Which operators carry a lower bound: 6 electrons in 5 orbitals of triplet methyl vinyl ketone with its H6–C1–C2–C3 dihedral at 65°

Triplet methyl vinyl ketone (C₄H₆O, SMILES C=CC(C)=O, with its heavy atoms numbered from the left), turned about its C1–C2 bond so that the dihedral H6–C1–C2–C3 is 65° (from 15°). Bond lengths in Å: C1–C2 1.38. We keep 6 electrons in 5 atom-centred combinations of ROHF/6-31G* orbitals of the triplet, and freeze the other 32. They are 1 = sp(C1→C2), 2 = sp(C2→C1), 3 = p(O), 4 = p(C2), 5 = p(C1).

Let a_p and b_p remove an up and a down electron from orbital p, and E_pq = a_p†a_q + b_p†b_q. Then H = Σ h_pq E_pq + ½ Σ (pq|rs) (E_pq E_rs − δ_qr E_ps) is defined by these rounded integrals, with h_pq = h_qp and (pq|rs) = (qp|rs) = (rs|pq). Any others are set to zero. That can drop small repulsion integrals, apart from their mean field, which we add to h. With that and the rounding, this H is only a model of the active space. Energies are in millihartree.
h11 = −2229, h22 = −2337, h33 = −2010, h44 = −2067, h55 = −1914, h12 = −605, h13 = 14, h14 = −1, h23 = −12, h24 = −2, h25 = −11, h34 = −2, h35 = −16, h45 = −38
(11|11) = 833, (11|22) = 548, (11|33) = 161, (11|44) = 355, (11|55) = 573, (22|22) = 850, (22|33) = 208, (22|44) = 524, (22|55) = 391, (33|33) = 753, (33|44) = 274, (33|55) = 151, (44|44) = 465, (44|55) = 291, (55|55) = 536
(12|12) = 16, (14|14) = 3, (15|15) = 63, (24|24) = 52, (25|25) = 5, (34|34) = 5, (45|45) = 2
(11|12) = 25, (11|13) = −4, (11|15) = −5, (11|23) = −7, (11|25) = 2, (11|45) = 11, (22|12) = 23, (22|15) = −3, (22|23) = −12, (22|24) = 2, (22|25) = 6, (22|45) = 9, (33|12) = −3, (33|13) = 5, (33|15) = 3, (33|25) = 3, (33|35) = 2, (33|45) = −6, (44|23) = −4, (44|24) = 2, (44|25) = 4, (44|45) = 2, (55|12) = 3, (55|13) = −2, (55|15) = −9, (55|23) = −4, (55|45) = 7
(14|15) = 3, (14|24) = 4, (15|24) = 5, (15|25) = 6, (24|25) = 3, (24|34) = 2

E₀ is the lowest energy of this finite-basis H for 6 electrons with total spin 1. ⟨H⟩ is linear in the moments γ_pq = ⟨E_pq⟩ and Γ(pq|rs) = ⟨E_pq E_rs⟩ − δ_qr γ_ps, the spin-free one- and two-electron reduced density matrices (RDMs). As H is real, we can take the state to be real, with γ_pq = γ_qp and Γ(pq|rs) = Γ(rs|pq) = Γ(qp|sr). Minimizing ⟨H⟩ over all values of the moments that meet a chosen set of necessary conditions is a semidefinite program, and gives a lower bound (the variational 2-RDM method, or bootstrap).

Our operators are the excitations E_pq, the triplet excitations M_pq = √6 b_p†a_q, the singlet pairs S_pq = b_q a_p + b_p a_q, the triplet pairs T_pq = √6 a_q a_p, the hole pairs S† and T†, and c_p = √2 a_p and c†. The square roots only clear fractions. Averaging a state over all directions of its spin leaves γ and Γ unchanged, so we always do so, for trial states too. Then γ and Γ determine the averages of our operators' products. Normal ordering gives
⟨E_pq†E_rs⟩ = δ_pr γ_qs + Γ(qp|rs)
⟨M_pq†M_rs⟩ = 3δ_pr γ_qs − Γ(qp|rs) − 2Γ(qs|rp)
⟨S_pq†S_rs⟩ = Γ(pr|qs) + Γ(ps|qr)
For holes, add 2δ_pq w_rs + 2δ_rs w_pq − δ_ps w_rq − δ_rq w_ps to each Γ(pq|rs), where w = δ − γ.

The N-representability conditions that we impose are:
- Sum rules, two for the number of electrons and one for the total spin: Σ γ_pp = 6, Σ_r Γ(pq|rr) = 5γ_pq and Σ Γ(pq|qp) = −10.
- Box bounds: 0 ≤ γ_pp ≤ 2, 0 ≤ Γ(pp|qq) ≤ 4, and any other γ is within ±1 and Γ within ±2.
- ⟨A†A⟩ ≥ 0 for each single operator A above.
- The square O†O has ⟨O†O⟩ ≥ 0 for every real combination O of the operators in a chosen basis, so that their moment matrix ⟨A†B⟩ is positive semidefinite. It has a block for each type of operator, and the constant 1 counts as type E. Complete blocks give the P (S, T), Q (S†, T†) and G (E, M) conditions.

This H is small enough to diagonalize, so we do that first. To make a trial state, we take the main kets of the exact lowest state, and optimize and round their amplitudes. This trial state, which we don't normalize, gives an upper bound. In its kets, pq creates the singlet pair a_p†b_q† + a_q†b_p†, pp creates a_p†b_p†, and a lone p creates a_p†.
ψ = 100|12 33 4 5⟩ + 89|22 33 4 5⟩ + 87|11 33 4 5⟩ − 5|13 22 4 5⟩ − 5|33 45 1 2⟩ + 4|11 23 4 5⟩ + 3|12 55 3 4⟩ + 3|22 55 3 4⟩ + 2|11 55 3 4⟩
Its energy is U ≈ −8641.427, and its correlation energy, counted from the determinant of its most occupied natural orbitals, is 10.7. The orbitals hold 0.99, 1.01, 2.00, 1.00 and 1.00 electrons. By the gap we mean U minus the lower bound, and by a gain or loss a rise or fall of the lower bound. We also use E₀ to judge our progress and decide when to stop.

We start with all 111 operators in the basis. The bound is then −8643.227, and the gap is 1.800. Adding the T1 and T2 conditions as well, ⟨O†O + OO†⟩ ≥ 0 for every cubic O, would leave 0.157. The question is which of our operators the bound needs, if we let the gap grow to a limit of about 8.8. Choices are made before rounding, and ties or very near ties are broken arbitrarily. Gains, losses and computed bounds follow from the rounded gaps, so a very small gain or loss shows as zero. Moments, matrix entries, weights and other diagnostics are each rounded from unrounded values, so they can disagree in the last digits, or show as zero when small. Numbers are computed in floating point unless they are called proved. Proved bounds are rounded outwards, and the windows between them come from the printed numbers, as do percentages. By the minimizer we mean the optimal moments, taken near their analytic centre if they aren't unique.

Leaving aside the smallest blocks:
block | operators | gap without it | gap with no other block
E | 26 | 70.6 | 29.17
M | 25 | 6.33 | 352
S | 15 | 3.43 | 836
S† | 15 | 5.11 | 720
T | 10 | 1.800 | 1393
T† | 10 | 1.813 | 1450

The dual solution is a certificate: it writes ⟨H⟩ as the bound plus nonnegative terms, such as weighted squares. A term's slack is its value in ψ, so the slacks add up to the gap and show where the bound, or ψ, falls short. In a tight certificate, an operator's square can therefore have a large weight only if the operator nearly annihilates ψ. A certificate's split into squares isn't unique, so squares that we quote in different places can come from different splits.

These are some of the certificate's main squares:
weight | operator | slack
312 | E22 + 0.59 E11 + 0.21 E33 − 1.99 + … | 0.04
157 | E55 + 0.92 E11 + 0.48 E33 − 2.89 + … | 0.03
143 | M22 − 0.76 M21 + 0.65 M12 − 0.23 M11 + … | 0.52
74 | S22 − 0.69 S11 − 0.29 S12 + 0.12 S45 + … | 0.02
53 | S22† − 0.66 S11† + 0.27 S12† + 0.25 S23† + … | 0.01
34 | M11 − 0.72 M12 + 0.43 M21 + 0.08 M32 + … | 0.15
30 | S15† + 0.93 S25† + 0.55 S23† − 0.16 S12† + … | 0.24
19 | E42 − 0.93 E41 + 0.75 E24 + 0.66 E14 + … | 0.23
9.3 | M35 + 0.99 M21 + 0.98 M12 − 0.88 M31 + … | 0.05
The sum E11 + E22 counts the electrons in sp(C1→C2) and sp(C2→C1) together, and that number fluctuates much less than its parts: its variance is 0.0023 in ψ, against 0.44 for E22 alone.
The operator M22 + M12 puts an electron into the bonding combination of sp(C2→C1) and sp(C1→C2), φ2 + φ1 (where φ_p is orbital p), which already holds 1.99 electrons. So its square averages to only 0.028 in ψ, against 1.7 for M22 alone.
The operator S12 − S22 takes an electron from the antibonding combination of sp(C1→C2) and sp(C2→C1), φ1 − φ2, which holds only 0.012 electrons. So its square averages to only 0.017 in ψ, against 1.1 for S12 alone.

We first remove the whole of blocks T, T†, c and c†, which leaves a gap of 1.813. We then try removing each operator in turn, and drop E34, E44, M14, M24, M25, M33, M34, M41, M42, M43, M51, M53, S13, S14, S15, S24, S25, S33, S34, S35, S45 and S11†, which add little. That leaves a gap of 1.855. From here we remove one operator at a time. Removing an operator is like adding an infinite ε to its diagonal entry in the moment matrix. As ε grows, the bound falls at the rate Z, the operator's diagonal entry in the certificate's Gram matrix. But Z shrinks as other operators take over, at first over the range r = −Z/(dZ/dε). So Zr is a rough guide to the loss. It is usually too low, and far too low if the others can't take over fully. One extra solve gives Z and r for every operator, from the interior-point solver's Hessian on the central path at a barrier weight of gap/200. The first time, we try every removal by solving again. After that we try the four with the least Zr, five at random, and those that lost least when last tried. We take the one that loses least, and the tables show it with a random sample of the others that we tried.

Next we remove these, with the gap after each: M52 → 1.863; E13 → 1.876; E31 → 1.880.

With 56 operators left, the gap is 1.880. We try 19 removals, and show 7.
operator | Z | r | Zr | loss
E32 | 23 | 0.0021 | 0.048 | 0.190
E33 | 61 | 0.0010 | 0.061 | 0.309
M11 | 55 | 0.0026 | 0.14 | 1.51
M23 | 0.27 | 0.081 | 0.022 | 0.058
S22 | 37 | 0.0012 | 0.044 | 0.019
S35† | 34 | 0.00057 | 0.019 | 0.345
S44† | 14 | 0.0085 | 0.12 | 12.21
We remove S22, which takes a singlet pair from sp(C2→C1). That makes E11 matter more: its loss rises from 9.75 to 15.11.
The new minimizer has Γ(11|11) = 0.422 (0.427 in ψ) and Γ(22|22) = 0.443 (0.448 in ψ). For A = S11, B = S22 and C = S23,
⟨A†A⟩ = 2Γ(11|11) = 0.8433
⟨A†B⟩ = 2Γ(12|12) = 0.8609, ⟨B†B⟩ = 2Γ(22|22) = 0.8860
⟨A†C⟩ = 2Γ(12|13) = −0.041, ⟨B†C⟩ = 2Γ(22|23) = 0.055, ⟨C†C⟩ = Γ(22|33) + Γ(23|32) = 1.01
So O = A − 0.98B + 0.1C has ⟨O†O⟩ = −0.0020, against 0.00020 in ψ.

With 55 operators left, the gap is 1.899. We try 12 removals, and show 7.
operator | Z | r | Zr | loss
E25 | 15 | 0.016 | 0.24 | 3.66
E43 | 0.061 | 0.58 | 0.035 | 0.032
M13 | 0.38 | 0.057 | 0.022 | 0.031
M15 | 0.090 | 0.52 | 0.047 | 0.034
M23 | 0.22 | 0.089 | 0.020 | 0.060
M54 | 0.0083 | 2.7 | 0.022 | 0.048
S33† | 70 | 0.00027 | 0.019 | 11.15
We remove M13, which moves an electron from p(O) to sp(C1→C2) and flips its spin.

With 54 operators left, the gap is 1.930. We try 18 removals, and show 8.
operator | Z | r | Zr | loss
M22 | 76 | 0.0062 | 0.47 | 1.15
M32 | 16 | 0.0036 | 0.058 | 0.056
M55 | 0.60 | 2.9 | 1.7 | 3.35
S23 | 0.040 | 0.54 | 0.022 | 0.022
S14† | 17 | 0.013 | 0.22 | 0.085
S15† | 22 | 0.013 | 0.29 | 0.313
S25† | 18 | 0.015 | 0.27 | 0.128
S35† | 38 | 0.00058 | 0.022 | 0.352
We remove S23, which takes a singlet pair from sp(C2→C1) and p(O).
The new minimizer has Γ(11|11) = 0.421 (0.427 in ψ) and Γ(15|15) = −0.0031 (0.0000 in ψ; coefficient 63 in ⟨H⟩, counting every term with this moment). For A = S11, B = S12, C = S55 and D = S23,
⟨A†A⟩ = 2Γ(11|11) = 0.84285
⟨A†B⟩ = 2Γ(11|12) = 0.97630, ⟨B†B⟩ = Γ(11|22) + Γ(12|21) = 1.13588
⟨A†C⟩ = 2Γ(15|15) = −0.00621, ⟨B†C⟩ = 2Γ(15|25) = −0.00157, ⟨C†C⟩ = 2Γ(55|55) = 0.0083
⟨A†D⟩ = 2Γ(12|13) = −0.0405, ⟨B†D⟩ = Γ(12|23) + Γ(13|22) = −0.0023, ⟨C†D⟩ = 2Γ(25|35) = −0.0007, ⟨D†D⟩ = Γ(22|33) + Γ(23|32) = 1.01
So O = A − 0.86B + 0.6C + 0.04D has ⟨O†O⟩ = −0.00063, against 0.0014 in ψ.

With 53 operators left, the gap is 1.952. We try 11 removals, and show 7.
operator | Z | r | Zr | loss
E32 | 24 | 0.0023 | 0.055 | 0.322
E35 | 34 | 0.00073 | 0.025 | 0.120
E43 | 0.059 | 0.61 | 0.036 | 0.035
M15 | 0.10 | 0.59 | 0.059 | 0.051
M31 | 17 | 0.0032 | 0.054 | 1.74
M54 | 0.0085 | 2.7 | 0.023 | 0.049
S33† | 72 | 0.00028 | 0.020 | 11.20
We remove E43, which moves an electron from p(O) to p(C2).
The new minimizer has Γ(24|42) = −0.549 (−0.534 in ψ; coefficient 52 in ⟨H⟩). For A = E42, B = E41 and C = E43,
⟨A†A⟩ = γ22 + Γ(24|42) = 0.4618
⟨A†B⟩ = γ12 + Γ(14|42) = 0.4936, ⟨B†B⟩ = γ11 + Γ(14|41) = 0.5280
⟨A†C⟩ = γ23 + Γ(24|43) = 0.024, ⟨B†C⟩ = γ13 + Γ(14|43) = −0.021, ⟨C†C⟩ = γ33 + Γ(34|43) = 1.00
So O = A − 0.94B − 0.04C has ⟨O†O⟩ = −0.0015, against 0.0077 in ψ.

Next we remove M32, which leaves a gap of 2.034.

With 51 operators left, the gap is 2.034. We try 12 removals, and show 8.
operator | Z | r | Zr | loss
E15 | 24 | 0.014 | 0.34 | 3.02
E33 | 57 | 0.0032 | 0.18 | 0.950
E35 | 35 | 0.00082 | 0.029 | 0.359
E53 | 0.18 | 0.56 | 0.10 | 0.149
M31 | 3.6 | 0.0036 | 0.013 | 15.73
M54 | 0.0088 | 2.8 | 0.025 | 0.051
S14† | 8.9 | 0.014 | 0.12 | 0.099
S25† | 13 | 0.010 | 0.13 | 0.159
We remove M54, which moves an electron from p(C2) to p(C1) and flips its spin.

With 50 operators left, the gap is 2.085. We try 11 removals, and show 5.
operator | Z | r | Zr | loss
E51 | 32 | 0.10 | 3.2 | 8.51
M11 | 47 | 0.0057 | 0.27 | 3.56
S14† | 10 | 0.015 | 0.15 | 0.127
S15† | 14 | 0.0089 | 0.12 | 0.662
S25† | 12 | 0.010 | 0.12 | 0.147
We remove S14†, which puts a singlet pair into sp(C1→C2) and p(C2).
The new minimizer has Γ(14|43) = −0.006 (0.024 in ψ; coefficient 0 in ⟨H⟩). For A = S34†, B = S24† and C = S14†,
⟨A†A⟩ = 2 − γ33 − γ44 + Γ(33|44) + Γ(34|43) = 0.002
⟨A†B⟩ = −γ23 + Γ(23|44) + Γ(24|43) = −0.031, ⟨B†B⟩ = 2 − γ22 − γ44 + Γ(22|44) + Γ(24|42) = 0.45
⟨A†C⟩ = −γ13 + Γ(13|44) + Γ(14|43) = −0.007, ⟨B†C⟩ = −γ12 + Γ(12|44) + Γ(14|42) = −0.497, ⟨C†C⟩ = 2 − γ11 − γ44 + Γ(11|44) + Γ(14|41) = 0.54
So O = A + 0.9B + 0.8C has ⟨O†O⟩ = −0.071, against 0.0051 in ψ.

With 49 operators left, the gap is 2.212. We try 14 removals, and show 7.
operator | Z | r | Zr | loss
E22 | 343 | 0.0039 | 1.3 | 4.35
E35 | 32 | 0.00090 | 0.029 | 0.328
E53 | 0.20 | 0.57 | 0.11 | 0.175
M12 | 146 | 0.081 | 12 | 12.58
M15 | 0.18 | 1.2 | 0.22 | 0.367
M55 | 0.62 | 3.0 | 1.9 | 3.37
S25† | 13 | 0.0092 | 0.12 | 0.106
We remove S25†, which puts a singlet pair into sp(C2→C1) and p(C1).
The new minimizer has Γ(13|55) = −0.038 (−0.047 in ψ; coefficient −4 in ⟨H⟩) and γ13 = −0.057 (−0.047 in ψ; coefficient 28 in ⟨H⟩). For A = S35†, B = S15† and C = S25†,
⟨A†A⟩ = 2 − γ33 − γ55 + Γ(33|55) + Γ(35|53) = 0.003
⟨A†B⟩ = −γ13 + Γ(13|55) + Γ(15|53) = 0.037, ⟨B†B⟩ = 2 − γ11 − γ55 + Γ(11|55) + Γ(15|51) = 0.451
⟨A†C⟩ = −γ23 + Γ(23|55) + Γ(25|53) = −0.020, ⟨B†C⟩ = −γ12 + Γ(12|55) + Γ(15|52) = −0.496, ⟨C†C⟩ = 2 − γ22 − γ55 + Γ(22|55) + Γ(25|52) = 0.542
So O = A − 0.8B − 0.7C has ⟨O†O⟩ = −0.030, against 0.0050 in ψ.

Next we remove E54, which leaves a gap of 2.516.

With 47 operators left, the gap is 2.516. We try 16 removals, and show 7.
operator | Z | r | Zr | loss
E14 | 29 | 0.12 | 3.5 | 6.57
E24 | 35 | 0.10 | 3.5 | 8.39
E35 | 12 | 0.0025 | 0.030 | 1.01
M15 | 0.12 | 1.6 | 0.19 | 0.308
S15† | 0.75 | 0.55 | 0.41 | 0.60
S44† | 25 | 0.026 | 0.65 | 27.6
S45† | 12 | 0.031 | 0.37 | 8.71
We remove M15, which moves an electron from p(C1) to sp(C1→C2) and flips its spin. That makes E22 matter more: its loss rises from 22.22 to 35.1.
The new minimizer has Γ(13|55) = −0.073 (−0.047 in ψ; coefficient −4 in ⟨H⟩). For A = M35, B = M15 and C = M55,
⟨A†A⟩ = 3γ55 − 2Γ(33|55) − Γ(35|53) = 0.0055
⟨A†B⟩ = −2Γ(13|55) − Γ(15|53) = 0.113, ⟨B†B⟩ = 3γ55 − 2Γ(11|55) − Γ(15|51) = 1.57
⟨A†C⟩ = −3Γ(35|55) = −0.113, ⟨B†C⟩ = −3Γ(15|55) = 0.00, ⟨C†C⟩ = 3γ55 − 3Γ(55|55) = 2.99
So O = A − 0.1B + 0.04C has ⟨O†O⟩ = −0.0057, against 0.0049 in ψ.

Next we remove these, with the gap after each: M45 → 3.02; M35 → 3.14.

With 44 operators left, the gap is 3.14. We try 12 removals, and show 9.
operator | Z | r | Zr | loss
1 | 1451 | 0.00071 | 1.0 | 34.5
E15 | 50 | 0.16 | 8.0 | 15.44
E21 | 53 | 0.030 | 1.6 | 32.2
E35 | 24 | 0.0054 | 0.13 | 0.62
S44 | 2.5 | 0.022 | 0.055 | 1.14
S55 | 2.7 | 0.026 | 0.070 | 1.05
S23† | 5.0 | 0.0052 | 0.026 | 8.02
S33† | 72 | 0.00070 | 0.050 | 29.4
S35† | 22 | 0.010 | 0.22 | 0.50
We remove S35†, which puts a singlet pair into p(O) and p(C1).
The new minimizer has Γ(13|55) = 0.08 (−0.05 in ψ; coefficient −4 in ⟨H⟩). For A = S35† and B = S15†,
⟨A†A⟩ = 2 − γ33 − γ55 + Γ(33|55) + Γ(35|53) = 0.00
⟨A†B⟩ = −γ13 + Γ(13|55) + Γ(15|53) = 0.19, ⟨B†B⟩ = 2 − γ11 − γ55 + Γ(11|55) + Γ(15|51) = 0.45
So O = A − 0.4B has ⟨O†O⟩ = −0.080, against 0.059 in ψ.

Next we remove S15†, which leaves a gap of 3.65.

With 42 operators left, the gap is 3.65. We try 11 removals, and show 9.
operator | Z | r | Zr | loss
E23 | 1.3 | 1.0 | 1.3 | 5.50
E35 | 40 | 0.013 | 0.52 | 9.20
M22 | 93 | 0.017 | 1.6 | 4.66
M23 | 0.29 | 2.1 | 0.61 | 1.27
S44 | 2.3 | 0.030 | 0.069 | 1.16
S55 | 2.5 | 0.034 | 0.085 | 1.05
S23† | 4.0 | 0.0071 | 0.028 | 8.03
S24† | 0.15 | 1.0 | 0.15 | 3.29
S33† | 81 | 0.00062 | 0.050 | 29.3
We remove S55, which takes a singlet pair from p(C1).
The new minimizer has Γ(15|25) = 0.051 (0.00 in ψ; coefficient 12 in ⟨H⟩), Γ(15|15) = −0.039 (0.00 in ψ; coefficient 63 in ⟨H⟩), Γ(11|11) = 0.42, Γ(11|12) = 0.49, Γ(11|22) = 0.58, Γ(12|21) = 0.57 and Γ(55|55) = 0.01. For O = S55 + 0.8 S11 − 0.7 S12,
⟨O†O⟩ = 2Γ(55|55) + 1.28Γ(11|11) + 0.49[Γ(11|22) + Γ(12|21)] + 3.2Γ(15|15) − 2.8Γ(15|25) − 2.24Γ(11|12) = 0.02 + 0.54 + 0.56 − 0.12 − 0.14 − 1.10 = −0.24, against 0.004 in ψ.

With 41 operators left, the gap is 4.70. We try 9 removals, and show 7.
operator | Z | r | Zr | loss
M23 | 0.26 | 2.0 | 0.52 | 1.03
S12 | 11 | 0.012 | 0.13 | 0.87
S44 | 2.7 | 0.042 | 0.11 | 0.89
S13† | 91 | 0.018 | 1.6 | 19.94
S23† | 5.2 | 0.0066 | 0.034 | 8.03
S34† | 46 | 0.0060 | 0.28 | 3.53
S55† | 35 | 0.031 | 1.1 | 7.91
We remove S12, which takes a singlet pair from sp(C1→C2) and sp(C2→C1). That makes E12 matter more: its loss rises from 25.25 to 38.2.
The new minimizer has Γ(14|14) = −0.042 (0.00 in ψ; coefficient 3 in ⟨H⟩), Γ(14|24) = 0.040 (0.00 in ψ; coefficient 8 in ⟨H⟩), Γ(11|11) = 0.42, Γ(11|12) = 0.49, Γ(11|22) = 0.58, Γ(12|21) = 0.57 and Γ(44|44) = 0.00. For O = S44 + 0.8 S11 − 0.7 S12,
⟨O†O⟩ = 2Γ(44|44) + 1.28Γ(11|11) + 0.49[Γ(11|22) + Γ(12|21)] + 3.2Γ(14|14) − 2.8Γ(14|24) − 2.24Γ(11|12) = 0.00 + 0.54 + 0.56 − 0.13 − 0.11 − 1.10 = −0.24, against 0.001 in ψ.

With 40 operators left, the gap is 5.57. We try 8 removals, and show 7.
operator | Z | r | Zr | loss
E33 | 67 | 0.013 | 0.87 | 25.6
E52 | 45 | 0.17 | 7.7 | 17.35
M23 | 0.22 | 1.9 | 0.42 | 0.83
S11 | 0.052 | 0.55 | 0.029 | 0.02
S12† | 7.8 | 0.014 | 0.11 | 3.29
S23† | 6.9 | 0.0061 | 0.042 | 8.02
S33† | 80 | 0.00075 | 0.060 | 29.3
We remove S11, which takes a singlet pair from sp(C1→C2).
The new minimizer has Γ(14|14) = −0.045 (0.00 in ψ; coefficient 3 in ⟨H⟩), Γ(11|11) = 0.42 and Γ(44|44) = 0.0022. For O = S44 + 0.1 S11,
⟨O†O⟩ = 2Γ(44|44) + 0.02Γ(11|11) + 0.4Γ(14|14) = 0.0044 + 0.0084 − 0.0180 = −0.0052, against 0.0085 in ψ.

Next we remove S44, which leaves a gap of 5.59.

With 38 operators left, the gap is 5.59. We try 11 removals, and show 6.
operator | Z | r | Zr | loss
E12 | 66 | 0.047 | 3.1 | 38.2
E53 | 0.81 | 1.0 | 0.81 | 1.47
M11 | 23 | 0.011 | 0.25 | 16.02
M23 | 0.22 | 1.9 | 0.42 | 0.81
S33† | 80 | 0.00075 | 0.060 | 29.3
S45† | 17 | 0.0072 | 0.12 | 8.18
We remove M23, which moves an electron from p(O) to sp(C2→C1) and flips its spin. That makes S12† matter more: its loss rises from 3.29 to 4.83.
The new minimizer has Γ(11|22) = 0.582 (0.567 in ψ) and γ13 = −0.10 (−0.05 in ψ; coefficient 28 in ⟨H⟩). For A = M12, B = M21 and C = M23,
⟨A†A⟩ = 3γ22 − 2Γ(11|22) − Γ(12|21) = 1.304
⟨A†B⟩ = −3Γ(12|12) = −1.270, ⟨B†B⟩ = 3γ11 − 2Γ(11|22) − Γ(12|21) = 1.237
⟨A†C⟩ = −3Γ(12|32) = −0.09, ⟨B†C⟩ = 3γ13 − Γ(12|23) − 2Γ(13|22) = −0.15, ⟨C†C⟩ = 3γ33 − 2Γ(22|33) − Γ(23|32) = 2.95
So O = A + B + 0.1C has ⟨O†O⟩ = −0.018, against 0.015 in ψ.

Next we remove M44, which leaves a gap of 8.13.

Every removal that we try now would take the gap past our limit, so we stop. A check of all the removals shows that the cheapest, of E53, would raise it to 9.77. We end with these 36 operators, for which the bound is −8649.56 and the gap is 8.13:
Block E: all but E13, E31, E34, E43, E44 and E54
Block M: M11, M12, M21, M22, M31, M55
Block S†: all but S11†, S14†, S15†, S25† and S35†

Losses don't add. Two operators that can stand in for each other lose more together than the sum, and two that need each other lose less. We try a random 40 of the 436 pairs that share an orbital or a block. These are the three that lose most relative to the sum, the two that lose least, and two more at random:
A | B | without A | without B | without both
1 | E35 | 51.6 | 8.43 | 65.1
E12 | M21 | 39.6 | 9.61 | 141.7
E24 | S22† | 44.1 | 4.13 | 156.5
E25 | E42 | 32.0 | 37.5 | 73.0
E41 | E42 | 38.4 | 37.5 | 47.4
M11 | M22 | 15.36 | 2.51 | 30.0
S12† | S22† | 4.07 | 4.13 | 6.22

The sum-of-squares certificate for the conditions that we chose, rounded to rational numbers and verified in exact arithmetic, proves E₀ ≥ −8649.56. These are some of its main squares:
weight | operator | slack
326 | E11 + 0.47 E55 + 0.32 E21 − 1.42 + … | 0.2
223 | E22 − 0.44 E21 + 0.41 E12 − 0.34 E33 + … | 0.2
85 | E15 + 0.87 E25 + 0.38 E51 − 0.34 E52 + … | 1.1
81 | E24 + 0.81 E14 + 0.08 E42 − 0.06 E41 + … | 1.2
80 | M12 + 0.71 M22 − 0.42 M11 − 0.32 M21 + … | 0.7
63 | M21 − 0.57 M22 + 0.27 M31 + 0.26 M11 + … | 0.4
The operator E22 − E21 takes an electron from the antibonding combination of sp(C2→C1) and sp(C1→C2), φ2 − φ1, which holds only 0.012 electrons. So its square averages to only 0.027 in ψ, against 1.5 for E22 alone.

With the trial state, we have proved −8649.56 ≤ E₀ ≤ −8641.42, a window of 8.14, or 76% of ψ's correlation energy. Our earlier diagonalization gave E₀ ≈ −8641.58, so the lower bound is off by 7.98 and the upper by 0.16.